Free energy of the spin-½ XY ferromagnet on the square lattice at T = 4

The infinite square lattice has a site at each integer (x,y). Bonds join sites that differ by (1,0) or (0,1). Each site has Pauli matrices X, Y, Z, and H is the sum of −XᵢXⱼ − YᵢYⱼ over bonds. Bound f = −T ln tr e^(−H/T) per site.

Bounds are rounded outwards (lower ones down, upper ones up). Gaps and their scale Δ come from the printed numbers, and Δ is rounded up.

Cover the lattice with copies of a tile of N sites. The product of their Gibbs states gives Nf ≤ −T ln tr e^(−H_tile/T) + ⟨cut bonds⟩ (Gibbs–Bogoliubov). For a lower bound, put bonds related by H's symmetries in one class, and divide each coupling in the tile by the share of its class that the tiles keep. H is then the mean of that tiling's symmetric images, and as f is concave in H, Nf is at least the scaled tile's free energy.

The tile 1 = (0,0), 2 = (0,1), repeated by (1,0) and (0,2), has these levels, with Sᶻ = ΣZᵢ/2.
Sᶻ = 0: on ↑↓, ↓↑, [0, −2; −2, 0] gives −2, 2
Sᶻ = ±1: 0
The trace is e^(1/2) + 2 + e^(−1/2) ≈ 4.2553, and the cut bonds average zero, so f ≤ −2.8963. Scaling 1–2 by 4 makes the trace e^(2) + 2 + e^(−2) ≈ 9.5244, so f ≥ −4.5078.

The tile 1 = (0,−1), 2 = (0,0), 3 = (0,1), repeated by (1,0) and (0,3), has these levels.
Sᶻ = ±1/2: on ↑↑↓, ↑↓↑, ↓↑↑, [0, −2, 0; −2, 0, −2; 0, −2, 0] gives −2√2, 0, 2√2
Sᶻ = ±3/2: 0
The trace is 2e^(0.7071) + 4 + 2e^(−0.707) ≈ 9.042, so f ≤ −2.9358. Scaling 1–2, 2–3 by 3 makes the trace 2e^(2.1213) + 4 + 2e^(−2.12) ≈ 20.924, so f ≥ −4.0546.

The tile 1 = (0,−1), 2 = (1,−1), 3 = (0,0), 4 = (1,0), repeated by (2,0) and (0,2), has these levels.
Sᶻ = 0: on ↑↑↓↓, ↑↓↑↓, ↑↓↓↑, ↓↑↑↓, ↓↑↓↑, ↓↓↑↑, [0, 0, −2, −2, 0, 0; 0, 0, −2, −2, 0, 0; −2, −2, 0, 0, −2, −2; −2, −2, 0, 0, −2, −2; 0, 0, −2, −2, 0, 0; 0, 0, −2, −2, 0, 0] gives −4√2, 0 (×4), 4√2
Sᶻ = ±1: on ↑↑↑↓, ↑↑↓↑, ↑↓↑↑, ↓↑↑↑, [0, −2, −2, 0; −2, 0, 0, −2; −2, 0, 0, −2; 0, −2, −2, 0] gives −4, 0 (×2), 4
Sᶻ = ±2: 0
The trace is e^(1.414) + 2e^(1) + 10 + 2e^(−1) + e^(−1.41) ≈ 20.53, so f ≤ −3.0218. Scaling 1–2, 1–3, 2–4, 3–4 by 2 makes the trace e^(2.8284) + 2e^(2) + 10 + 2e^(−2) + e^(−2.83) ≈ 42.03, so f ≥ −3.7384.

The tile 1 = (−1,−1), 2 = (0,−1), 3 = (−1,0), 4 = (0,0), 5 = (−1,1), 6 = (0,1), repeated by (2,0) and (0,3), has these levels.
Sᶻ = 0: −9.069, −2 − 2√2, −4.301, −2√3 (×2), −3.354, −2 (×2), 2 − 2√2, −0.122, 0.122, −2 + 2√2, 2 (×2), 3.354, 2√3 (×2), 4.301, 2 + 2√2, 9.069
Sᶻ = ±1: the characteristic polynomial has the factor E⁴ − 72E² + 640, and the levels are −7.849, −2√6, −3.223, −2√2 (×2), 0 (×5), 2√2 (×2), 3.223, 2√6, 7.849
Sᶻ = ±2: on ↑↑↑↑↑↓, ↑↑↑↑↓↑, ↑↑↑↓↑↑, ↑↑↓↑↑↑, ↑↓↑↑↑↑, ↓↑↑↑↑↑, [0, −2, −2, 0, 0, 0; −2, 0, 0, −2, 0, 0; −2, 0, 0, −2, −2, 0; 0, −2, −2, 0, 0, −2; 0, 0, −2, 0, 0, −2; 0, 0, 0, −2, −2, 0] gives −2 − 2√2, −2, 2 − 2√2, −2 + 2√2, 2, 2 + 2√2
Sᶻ = ±3: 0
With them unrounded, the trace is e^(2.27) + 2e^(1.96) + 2e^(1.22) + 3e^(1.21) + e^(1.08) + … ≈ 98.81, so f ≤ −3.0621. Scaling 1–2, 1–3, 2–4, 3–4, 3–5, 4–6, 5–6 by 12/7 makes the trace e^(3.89) + 2e^(3.36) + 2e^(2.10) + 3e^(2.07) + e^(1.84) + … ≈ 222.16, so f ≥ −3.6023.

These are the bounds from the most compact tiles found, with times that leave out that search.
N | bonds kept | f ≥ | f ≤ | time
2 | 1 of 4 | −4.5078 | −2.8963 | <0.01 s
3 | 2 of 6 | −4.0546 | −2.9358 | <0.01 s
4 | 4 of 8 | −3.7384 | −3.0218 | <0.01 s
6 | 7 of 12 | −3.6023 | −3.0621 | 0.01 s
8 | 10 of 16 | −3.5486 | −3.0823 | 0.03 s
9 | 12 of 18 | −3.5026 | −3.1027 | 0.05 s
11 | 15 of 22 | −3.4848 | −3.1096 | 0.5 s
12 | 17 of 24 | −3.4614 | −3.1230 | 3 s

Now order the sites by y, then x. Give each a shield, a few earlier sites, and let h be its bonds to earlier sites. By strong subadditivity, f is at least the mean over sites of ⟨h⟩ − T[S(site and shield) − S(shield)]. Each term alone is at least −T ln λmax(R), where R is e^(−h/T) traced over the site.
(0,0) has the earlier neighbours (−1,0), (0,−1), and R has eigenvalues 2.000, 2.261 (×2), 2.521. Its shield then grows by (1,−1), (2,−1), (3,−1), (−2,0).
So −4 ln(2.521) gives f ≥ −3.70. The Markov entropy decomposition instead minimizes that mean over density matrices that agree wherever their images under H's symmetries overlap, with shields grown to k sites. Its gap to the best tiling's f ≤ −3.1230 is given relative to Δ = 0.508, the most that the best lower bound lets f lie below −T ln 2.
k | unknown averages | f ≥ | gap/Δ | time
2 | 4 | −3.4674 | 68% | 0.07 s
3 | 15 | −3.3128 | 37% | 0.07 s
4 | 61 | −3.2887 | 33% | 0.2 s
5 | 252 | −3.2867 | 32% | 1 s
6 | 827 | −3.2800 | 31% | 9 s

These are some uncertified averages in the density matrices that attain those bounds, with a dash where none of them holds the sites.
average | k = 2 | k = 3 | k = 6
⟨XX⟩ on (0,0), (1,0) | 0.332 | 0.282 | 0.256
⟨XX⟩ on (0,0), (1,−1) | 0.583 | 0.216 | 0.118
⟨XX⟩ on (−1,0), (1,−1) | – | 0.466 | 0.058

For comparison, the high-temperature series −T ln 2 − 2T⁻¹ + (1/3)T⁻³ is no bound. It is set beside the bounds on f here.
T | k = 5 ≥ | tiles ≤ | series
16 | −11.216 | −11.178 | −11.215
8 | −5.798 | −5.721 | −5.795
4 | −3.287 | −3.123 | −3.267
2 | −2.428 | −2.053 | −2.345
1 | −2.364 | −1.763 | −2.360